Ground-state bootstrap of an anharmonic well in a magnetic field

A spinless particle of unit mass and charge moves in ℝ², with ħ = 1, in a uniform field B = 1 across the plane. H = ½(p − A)² + V, with A = ½B(−y, x) and
  V = −x² + 0.25x⁴ + y² + 0.1y⁴ + x²y².
Bound the ground energy E₀ on both sides.

Bounds, including those on V and trial energies, are rounded outwards (lower ones down, upper ones up). Widths, growth factors and percentages come from the printed numbers, and keep two significant digits.

Expanded,
  H = 0.5p_x² + 0.5p_y² − 0.5xp_y + 0.5yp_x + 0.25x⁴ + x²y² + 0.1y⁴ − 0.875x² + 1.125y².
Means are averaged over the symmetries (x, y) → (−x, −y); y → −y with complex conjugation. The equations of motion are
  i[H, x] = p_x + 0.5y
  i[H, y] = p_y − 0.5x
  i[H, p_x] = 0.5p_y − x³ − 2xy² + 1.75x
  i[H, p_y] = −0.5p_x − 2x²y − 0.4y³ − 2.25y
and stationarity gives
  O = xy: ⟨xp_y⟩ + ⟨yp_x⟩ − 0.5⟨x²⟩ + 0.5⟨y²⟩ = 0
  O = xp_x: ⟨p_x²⟩ + 0.5⟨xp_y⟩ + 0.5⟨yp_x⟩ − ⟨x⁴⟩ − 2⟨x²y²⟩ + 1.75⟨x²⟩ = 0
  O = yp_y: ⟨p_y²⟩ − 0.5⟨xp_y⟩ − 0.5⟨yp_x⟩ − 2⟨x²y²⟩ − 0.4⟨y⁴⟩ − 2.25⟨y²⟩ = 0
No operator lowers the ground energy, so ⟨O†[H, O]⟩ ≥ 0:
  O = x − iy: −⟨xp_y⟩ + ⟨yp_x⟩ + 0.5⟨x²⟩ + 0.5⟨y²⟩ + 1 ≥ 0
  O = p_x + ip_y: −0.5⟨p_x²⟩ − 0.5⟨p_y²⟩ + ⟨x³p_y⟩ − 2⟨x²yp_x⟩ + 2⟨xy²p_y⟩ − 0.4⟨y³p_x⟩ − 1.75⟨xp_y⟩ − 2.25⟨yp_x⟩ + 2.5⟨x²⟩ + 1.6⟨y²⟩ + 0.25 ≥ 0
  O = p_x − ip_y: 0.5⟨p_x²⟩ + 0.5⟨p_y²⟩ − ⟨x³p_y⟩ + 2⟨x²yp_x⟩ − 2⟨xy²p_y⟩ + 0.4⟨y³p_x⟩ + 1.75⟨xp_y⟩ + 2.25⟨yp_x⟩ + 2.5⟨x²⟩ + 1.6⟨y²⟩ + 0.25 ≥ 0
  O = p_x − ix: −⟨p_x²⟩ + 0.5⟨xp_y⟩ − 0.5⟨yp_x⟩ − ⟨x⁴⟩ − 2⟨x²y²⟩ + 3.25⟨x²⟩ + ⟨y²⟩ − 0.375 ≥ 0
  O = p_y − iy: −⟨p_y²⟩ + 0.5⟨xp_y⟩ − 0.5⟨yp_x⟩ − 2⟨x²y²⟩ − 0.4⟨y⁴⟩ + ⟨x²⟩ − 1.65⟨y²⟩ + 1.625 ≥ 0
Products of x and p are Weyl-ordered.

The lowest Landau level and V ≥ −1.001, which a sum of squares proves, give E₀ ≥ −0.501. With mixed moments, H equals 0 + 0.692x²y² + Σ v†Gv, where the positive pivots of G's Gaussian elimination show that it is a sum of squares:
  v = (y², x², 1), G = [0.1, 0.154, −0.3175; 0.154, 0.25, −0.515; −0.3175, −0.515, 1.133], pivots ≈ 0.10, 0.013, 0.072
    v†Gv = 0.25x⁴ + 0.308x²y² + 0.1y⁴ − 1.03x² − 0.635y² + 1.133
  v = (p_y, ip_x, iy, x), G = [0.5, −0.219, −0.918, −0.25; −0.219, 0.5, 0.25, 0.215; −0.918, 0.25, 1.76, 0.419; −0.25, 0.215, 0.419, 0.155], pivots ≈ 0.50, 0.40, 0.017, 0.0025
    v†Gv = 0.5p_x² + 0.5p_y² − 0.5xp_y + 0.5yp_x + 0.155x² + 1.76y² − 1.133
So E₀ ≥ 0.

By themselves, squares O†O with O above weight 2 add nothing, since their leading terms can't cancel. They count in the rows that impose both ⟨O†O⟩ ≥ 0 and ⟨O†[H, O]⟩ ≥ 0. The weights are 1 for x and y and 2 for each momentum. The table has the least and greatest ⟨H⟩ that the constraints allow, for all O up to a weight, from exactly checked semidefinite duals. The width between them is relative to E₀ − min V ≈ 1.80.

constraints | free moments | lower | upper | width | seconds
squares only | 9 | 0.08 | none | — | 0.01
both, weight 2 | 7 | 0.08 | 1.15 | 0.59 | 0.03
both, weight 3 | 15 | 0.785 | 0.95 | 0.092 | 0.06
both, weight 4 | 24 | 0.80426 | 0.822 | 0.0099 | 0.2
both, weight 5 | 39 | 0.8045059 | 0.804533 | 1.5×10⁻⁵ | 0.5
both, weight 6 | 55 | 0.80450775 | 0.80450781 | 3.3×10⁻⁸ | 2

A trial state with 46 oscillator states a mode gives E₀ ≤ 0.80450778. With constraints left out at weight 4, each bound's distance from the opposite end of the best interval, [0.80450775, 0.80450778], grows by the factor in brackets:

restriction | lower | upper
momenta appear in no product | 0.769 (×140) | 1.05 (×14)
no product of two momenta | 0.8023 (×8.9) | 0.853 (×2.8)
no O above weight 2 mixes variables | 0.777 (×110) | 0.92 (×6.6)
⟨O†[H, O]⟩ ≥ 0 only to weight 3, stationarity kept | 0.785 (×79) | 0.95 (×8.3)
⟨O†O⟩ only to weight 3 | 0.8006 (×16) | 0.880 (×4.3)

With ⟨H⟩ at most the trial state's energy, the constraints bound other means, beside uncertified values.

mean of | certified at weight 4 | an optimum with squares only
L = xp_y − yp_x | [0.1910, 0.1963] | 0.64
x² + y² | [1.1267, 1.1356] | 2.15
x² − y² | [0.6486, 0.6587] | 1.65
(x² + y²)² | [2.287, 2.311] | 4.71

The trial states (x + iy)ᵐ exp(−(x² + y²)/4v) have energies
  m = 0: 0.25/v + 0.25v + 2.05v² ≤ 1.049 at v = 0.37
  m = 1: 0.5/v − 0.5 + 0.5v + 6.15v² ≤ 1.850 at v = 0.33
At B = 0, weight 4 and a trial state put the ground energy in [0.70825, 0.70856], so the diamagnetic shift is in [0.095947, 0.096258]. Keeping the zero-field state adds B²⟨x² + y²⟩/8 ≈ 0.1439, which is 49% above the shift's upper bound. In other fields, at weight 4:

B | E₀ | ⟨xp_y − yp_x⟩
0.5 | [0.732, 0.757] | [0.089, 0.111]
1.5 | [0.916, 0.929] | [0.307, 0.347]
2 | [1.060, 1.072] | [0.458, 0.509]